Which excitation classes a density-matrix bound needs: trioxidane (HOOOH), (8e, 8o)

The model geometry is C2, with these bond lengths in Å: O1–O2, O2–O3 1.40; O1–H1, O3–H2 0.97. Angles: O3–O2–O1 108°, H1–O1–O2 103°. Dihedral: O3–O2–O1–H1 82°. H is the Coulomb Hamiltonian of 8 electrons in the 8 natural orbitals of a ¹A CASSCF/cc-pVDZ solution, with 9 inner orbitals (5 a, 4 b) kept full. This finite model is defined by its integrals in double precision, and its lower bounds say nothing about the continuum.

Orbitals (C2 labels; main atomic weights):
1 (a): σ(O–H); O1/O3 2p 66%, H 1s 28%
2 (b): σ(O–H); O1/O3 2p 64%, H 1s 30%
3 (a): σ(O–O); O2 2p 54%, O1/O3 2p 43%
4 (b): σ(O–O); O1/O3 2p 55%, O2 2p 43%
5 (a): σ*(O–O); O1/O3 2p 47%, O2 2p 33%
6 (b): σ*(O–O); O2 2p 50%, O1/O3 2p 40%
7 (b): σ*(O–H); H 1s 61%, O1/O3 2p 23%
8 (a): σ*(O–H); H 1s 58%, O1/O3 2p 22%, non-valence 12%

The determinant Φ with occupations |22220000⟩ lies at −225.5566 hartree. E is H's lowest singlet eigenvalue, in millihartree (mEh) from there, and −E will be called the correlation energy. If operators are sorted by whether each index is filled or empty in Φ, which classes tighten the lower bound?

Energy bounds are rounded outwards (lower ones down, upper ones up). The gaps and percentages that follow come from the printed numbers.

⟨H⟩ is linear in the one- and two-electron density matrices (the moments), so its minimum under conditions that every state obeys is a lower bound, here certified in interval arithmetic. The minimizing moments are called the optimum. With annihilators a, occupations n = a†a and their total N, ⟨B†B⟩ ≥ 0 for any linear combination B of monomials aa (D), a†a† (Q) or a†a (G). For aaa (T1) or a†aa (T2), the three-electron terms cancel in ⟨B†B + BB†⟩ ≥ 0. The moments are spin-invariant, and obey the sum rules ⟨X(N − 8)⟩ = ⟨XS_z⟩ = 0 for X = 1 or a†a.

Full CI (900 ¹A functions) gives a state Ψ with the leading weights |22220000⟩ 0.921, |22111100⟩ 0.023, |22022000⟩ 0.012, |22200200⟩ 0.0095, |11220011⟩ 0.0086, |22202000⟩ 0.0043 and occupations 1.977, 1.977, 1.943, 1.942, 0.063, 0.052, 0.023, 0.023. Ψ proves E ≤ −148.805 and is numerically exact, so a lower bound's gap to that is its own slack. DQG gives E ≥ −156.77 in 0.2 s, a gap of 7.965 mEh, or 5.4% of the correlation energy.

Write o for an annihilator on the filled orbitals 1, 2, 3 and 4, and v for one on the empty 5, 6, 7 and 8. The column Φ has ⟨B†B⟩, or ⟨B†B + BB†⟩, in Φ for a monomial B on distinct spin orbitals. Moments are uncertified. Barring one class of monomials from the B of DQG gives:
class | monomials | Φ | E ≥ without it | factor on the gap
oo (D) | C(8,2) = 28 | 1 | −160.26 | ×1.44
ov (D) | 8×8 = 64 | 0 | −157.46 | ×1.09
vv (D) | C(8,2) = 28 | 0 | −160.26 | ×1.44
o†o† (Q) | C(8,2) = 28 | 0 | −159.56 | ×1.35
o†v† (Q) | 8×8 = 64 | 0 | −157.17 | ×1.05
v†v† (Q) | C(8,2) = 28 | 1 | −159.56 | ×1.35
o†o (G) | 8×8 = 64 | 0 | −555 | ×51.0
o†v (G) | 8×8 = 64 | 0 | −523 | ×47.0
v†o (G) | 8×8 = 64 | 1 | −506 | ×44.8
v†v (G) | 8×8 = 64 | 0 | −595 | ×56.0

Without vv, the optimum violates D, for example on orbitals 4 [σ(O–O)] and 6 [σ*(O–O)]. Take B₁ = a₄↓a₄↑ and B₂ = a₆↓a₆↑.
rounded mean of | Ψ | optimum
B₁†B₁ = n₄↑n₄↓ | 0.957 | 0.964
B₂†B₂ = n₆↑n₆↓ | 0.013 | 0.009
B₁†B₂ = a†₄↑a†₄↓a₆↓a₆↑ | −0.099 | −0.132
In the last column the cross term's size exceeds the Cauchy–Schwarz limit √(0.964×0.009) = 0.093. For B = B₁ + 6B₂, ⟨B†B⟩ = 0.964 + 36×0.009 − 12×0.132 = −0.296, against 0.237 in Ψ.

Without o†o†, the optimum violates Q, for example on orbitals 3 [σ(O–O)] and 5 [σ*(O–O)]. Take B₁ = a†₅↑a†₅↓ and B₂ = a†₃↑a†₃↓.
rounded mean of | Ψ | optimum
B₁†B₁ = (1−n₅↑)(1−n₅↓) = 1 − n₅↑ − n₅↓ + n₅↑n₅↓ | 0.954 | 0.959
B₂†B₂ = (1−n₃↑)(1−n₃↓) = 1 − n₃↑ − n₃↓ + n₃↑n₃↓ | 0.015 | 0.016
B₁†B₂ = a₅↓a₅↑a†₃↑a†₃↓ = a†₃↑a†₃↓a₅↓a₅↑ | −0.110 | −0.140
In the last column the cross term's size exceeds the Cauchy–Schwarz limit √(0.959×0.016) = 0.124. For B = B₁ + 6B₂, ⟨B†B⟩ = 0.959 + 36×0.016 − 12×0.140 = −0.145, against 0.174 in Ψ.

Without v†v, the optimum violates G, for example on orbitals 4 [σ(O–O)] and 5, 6 [σ*(O–O)]. Take B₁ = a†₄↑a₅↑ and B₂ = a†₆↑a₅↑.
rounded mean of | Ψ | optimum
B₁†B₁ = (1−n₄↑)n₅↑ = n₅↑ − n₄↑n₅↑ | 0.011 | 0.156
B₂†B₂ = n₅↑(1−n₆↑) = n₅↑ − n₅↑n₆↑ | 0.030 | −0.020
B₁†B₂ = −n₅↑a†₆↑a₄↑ | 0.000 | −0.238
The last column's −0.020 for B₂ is already impossible, and the cross term makes it worse. For B = B₁ + B₂, ⟨B†B⟩ = 0.156 − 0.020 − 2×0.238 = −0.340, against 0.041 in Ψ.

Now add one three-index class to DQG. An eigenvalue is the least value of a condition's mean square over B with coefficients of norm 1, here at the DQG optimum (– if above −10⁻⁵).
class | monomials | Φ | eigenvalue | E ≥ | gap closed
ooo (T1) | C(8,3) = 56 | 1 | – | −156.77 | 0%
oov (T1) | C(8,2)×8 = 224 | 0 | −0.0047 | −152.62 | 52%
ovv (T1) | 8×C(8,2) = 224 | 0 | −0.0053 | −153.28 | 44%
vvv (T1) | C(8,3) = 56 | 1 | – | −156.77 | 0%
o†oo (T2) | 8×C(8,2) = 224 | 0 | −0.0039 | −156.76 | 0.1%
o†ov (T2) | 8×8×8 = 512 | 0 | −0.0071 | −152.63 | 52%
o†vv (T2) | 8×C(8,2) = 224 | 1 | – | −156.77 | 0%
v†oo (T2) | 8×C(8,2) = 224 | 1 | – | −156.77 | 0%
v†ov (T2) | 8×8×8 = 512 | 0 | −0.0060 | −152.91 | 48%
v†vv (T2) | 8×C(8,2) = 224 | 0 | −0.0018 | −156.77 | 0%

Within oov, the DQG optimum violates T1, for example on orbitals 3, 4 [σ(O–O)] and 5 [σ*(O–O)]. Take B₁ = a₅↑a₄↓a₄↑ and B₂ = a₅↑a₃↓a₃↑ (braces are anticommutators).
rounded mean of | Ψ | DQG
{B₁†, B₁} = n₄↑n₄↓n₅↑ + (1−n₄↑)(1−n₄↓)(1−n₅↑) = 1 − n₄↑ − n₄↓ − n₅↑ + n₄↑n₄↓ + n₄↑n₅↑ + n₄↓n₅↑ | 0.0229 | 0.0294
{B₂†, B₂} = n₃↑n₃↓n₅↑ + (1−n₃↑)(1−n₃↓)(1−n₅↑) | 0.0084 | 0.0015
{B₁†, B₂} = [n₅↑ + (1−n₅↑)]a†₄↑a†₄↓a₃↓a₃↑ = a†₄↑a†₄↓a₃↓a₃↑ | 0.0118 | 0.0115
In the last column the cross term's size exceeds the Cauchy–Schwarz limit √(0.0294×0.0015) = 0.0066. For B = B₁ − 2B₂, ⟨B†B + BB†⟩ = 0.0294 + 4×0.0015 − 4×0.0115 = −0.0106, against 0.0093 in Ψ. Alone, this 2×2 block gives E ≥ −156.72, closing 0.6% of the gap.

Two classes in the same B also bring their cross terms. The best six of the 21 pairs within T1 or T2:
pair | their separate shares | E ≥ | gap closed
oov with ovv | 52% and 44% | −151.66 | 64%
o†ov with v†ov | 52% and 48% | −151.74 | 63%
o†vv with v†ov | 0% and 48% | −151.81 | 62%
o†oo with v†ov | 0.1% and 48% | −151.84 | 62%
o†ov with v†vv | 52% and 0% | −151.88 | 61%
o†ov with v†oo | 52% and 0% | −152.18 | 58%

Across oov and ovv, the DQG optimum violates T1, for example on orbitals 1, 2 [σ(O–H)], 4 [σ(O–O)] and 7, 8 [σ*(O–H)]. Take B₁ = a₇↑a₄↑a₁↑ and B₂ = a₈↑a₇↑a₂↑.
rounded mean of | Ψ | DQG
{B₁†, B₁} = n₁↑n₄↑n₇↑ + (1−n₁↑)(1−n₄↑)(1−n₇↑) = 1 − n₁↑ − n₄↑ − n₇↑ + n₁↑n₄↑ + n₁↑n₇↑ + n₄↑n₇↑ | 0.0055 | 0.0000
{B₂†, B₂} = n₂↑n₇↑n₈↑ + (1−n₂↑)(1−n₇↑)(1−n₈↑) | 0.0004 | 0.0000
{B₁†, B₂} = −[n₇↑ + (1−n₇↑)]a†₁↑a†₄↑a₈↑a₂↑ = −a†₁↑a†₄↑a₈↑a₂↑ | 0.0000 | 0.0009
In the last column B₁ has a mean square of about zero, which by Cauchy–Schwarz leaves no room for such a cross term. For B = B₁ − B₂, ⟨B†B + BB†⟩ = 0.0000 + 0.0000 − 2×0.0009 = −0.0018, against 0.0059 in Ψ. Alone, this 2×2 block gains next to nothing.

Across o†ov and v†ov, the DQG optimum violates T2, for example on orbitals 1, 2 [σ(O–H)], 6 [σ*(O–O)] and 7 [σ*(O–H)]. Take B₁ = a†₂↑a₇↑a₁↑ and B₂ = a†₆↑a₇↑a₁↑.
rounded mean of | Ψ | DQG
{B₁†, B₁} = n₁↑(1−n₂↑)n₇↑ + (1−n₁↑)n₂↑(1−n₇↑) = n₂↑ − n₁↑n₂↑ + n₁↑n₇↑ − n₂↑n₇↑ | 0.01092 | 0.00380
{B₂†, B₂} = n₁↑(1−n₆↑)n₇↑ + (1−n₁↑)n₆↑(1−n₇↑) | 0.00581 | −0.00007
{B₁†, B₂} = −[n₁↑n₇↑ − (1−n₁↑)(1−n₇↑)]a†₆↑a₂↑ = (1 − n₁↑ − n₇↑)a†₆↑a₂↑ | 0.00001 | 0.00091
The last column's −0.00007 for B₂ is already impossible, and the cross term makes it worse. For B = B₁ − 3B₂, ⟨B†B + BB†⟩ = 0.00380 − 9×0.00007 − 6×0.00091 = −0.00229, against 0.06315 in Ψ. Alone, this 2×2 block gains next to nothing.

From the best pair, classes are added according to the eigenvalue that they expose at the last optimum.
added | eigenvalue | spin-adapted operators | E ≥ | gap over −E | DQG gap closed | seconds
oov, ovv | −0.0056 | 176 | −151.66 | 1.9% | 64% | 0.4
ooo | −0.0022 | 200 | −151.26 | 1.6% | 69% | 0.4
o†vv, v†ov | −0.0035 | 480 | −151.04 | 1.5% | 72% | 0.7
o†oo | −0.00078 | 568 | −150.468 | 1.1% | 79% | 1.0
o†ov | −0.00075 | 760 | −149.798 | 0.67% | 88% | 2.2
v†vv | −0.00029 | 848 | −149.442 | 0.43% | 92% | 2.9
v†oo | −0.00013 | 936 | −149.281 | 0.32% | 94% | 3.8
vvv | not calculated | 960 | −149.277 | 0.32% | 94% | 3.6

With 18% of the operators, oov and ovv bring 68% of what all of T1 and T2 bring.